Stark shift of 3-iodopropyne at 8 kV/cm

Treat 3-iodopropyne (SMILES C#CCI) as a rigid rotor with principal axes a, b and c, ignoring nuclear spin. Its calculated dipole (B3LYP/def2-SVPD) is 1.25 D along the a axis and 0.77 D along the b axis. With no angular momentum about the field, a state is a function of the field's direction n = (x, y, z) in the frame (a, b, c). In GHz, with its rounded rotational constants, a coupling of 0.5034 per D·kV/cm and L = −i n×∇ on the unit sphere,

H = 19.5 L_x² + 1.66 L_y² + 1.54 L_z² − 5.03x − 3.1y.

Bound its lowest eigenvalue E, and how well 8 kV/cm orients the dipole. All claims are about this model, not about experiment.

Bounds, including derived ones and any figure marked "at least", are rounded outwards (lower ones down, upper ones up), and the field term's minimum is rounded down. Gaps and percentages come from the printed bounds.

The field term alone gives E ≥ −5.90855. To use the kinetic energy, take Barta's bound E ≥ min Hψ/ψ with ψ = exp(k·n). The linear part of this local energy is (3.2k_x − 5.03)x + (21.04k_y − 3.1)y, when k_z = 0, and the rest is −19.5(n×k)_x² − 1.66(n×k)_y² − 1.54(n×k)_z². Cancelling the linear part, with k ≈ (1.57, 0.147, 0), proves E ≥ −4.53. The better choice k = (0.9, 0.13, 0) has

Hψ/ψ ≈ −2.15x − 0.3648y − 0.026x² + 0.3604xy − 1.2474y² − 1.6742z².

Add 1.675(x² + y² + z² − 1), which is zero, and complete the squares:

1.649(x + 0.1093y − 0.6519)² + 0.4079(y − 0.1592)² + 0.00085z² − 2.3862.

Done in exact fractions, this gives E ≥ −2.387.

From above, k = (1.13, 0.14, 0) has |⟨n⟩| = coth 2|k| − 1/(2|k|) = 0.582141, with |k| = 1.13864, and energy (0.582141/1.13864)(1.6·1.13² + 10.52·0.14² − 5.03·1.13 − 3.1·0.14). Hence E ≤ −1.977.

For a convergent ladder, keep the spherical harmonics up to J, and within the rest replace the field term by its minimum, about −5.90855. That lowers H and leaves only shell J + 1 coupled; higher shells lie above 1.54(J + 2)(J + 3) − 5.90855. At J = 0 the coupled levels solve E = −5.03²/[3(−2.709 − E)] − 3.1²/[3(15.131 − E)], the rest of shell 1 lies at 15.251, and the bound is the least of all these.

J | lower | Ritz (upper) | gap/|E| | time
0 | −4.7 | 0 | 236% | 5 ms
1 | −2.17 | −1.82 | 18% | 5 ms
2 | −1.9964 | −1.9900 | 0.32% | 5 ms
3 | −1.994805 | −1.994757 | 0.0024% | 8 ms
4 | −1.9947979 | −1.9947977 | 1.0×10⁻⁵% | 7 ms

So the exponentials miss E by 20% from below and 0.89% from above, and the ladder passes them at J = 1 and J = 2. Second-order perturbation theory, −(5.03²/3.2 + 3.1²/21.04)/3 = −2.788, is too low by at least 0.79. Harmonic libration about the field, with quanta 4.266 and 8.812, gives half their sum less 5.90855, or 0.63, too high by at least 2.6. Taken alone, the dipole along a gives [−1.8830, −1.8829] and the dipole along b gives [−0.15181, −0.15180]; their sum is too low by at least 0.039.

E is concave in the field, and its slope against the relative field is −√(5.03² + 3.1²)⟨cos⟩, for the angle between dipole and field. At 7.92 and 8.08 kV/cm it is at least −1.9633 and −2.02643, against at most −1.99479 midway. So (−1.9633 + 1.99479)/0.01 ≤ √(5.03² + 3.1²)⟨cos⟩ ≤ (−1.99479 + 2.02643)/0.01, and for 3-iodopropyne ⟨cos⟩ lies in [0.5329, 0.5355]. The last Ritz state has ⟨n⟩ = (0.583, 0.072, 0), uncertified, for a dipole along (0.851, 0.525, 0). The next eigenvalue of this H, 3.2 above E without a field, lies in [3.868464, 3.868471] by the last row's matrices, which is 5.86326 to 5.86327 above it.

Gaps and ratios use the printed bounds unless stated. Intermediate decimals and uncertified values are each rounded from full precision. The comparisons with E use the table's best bounds, which are tighter than the worked exponentials'.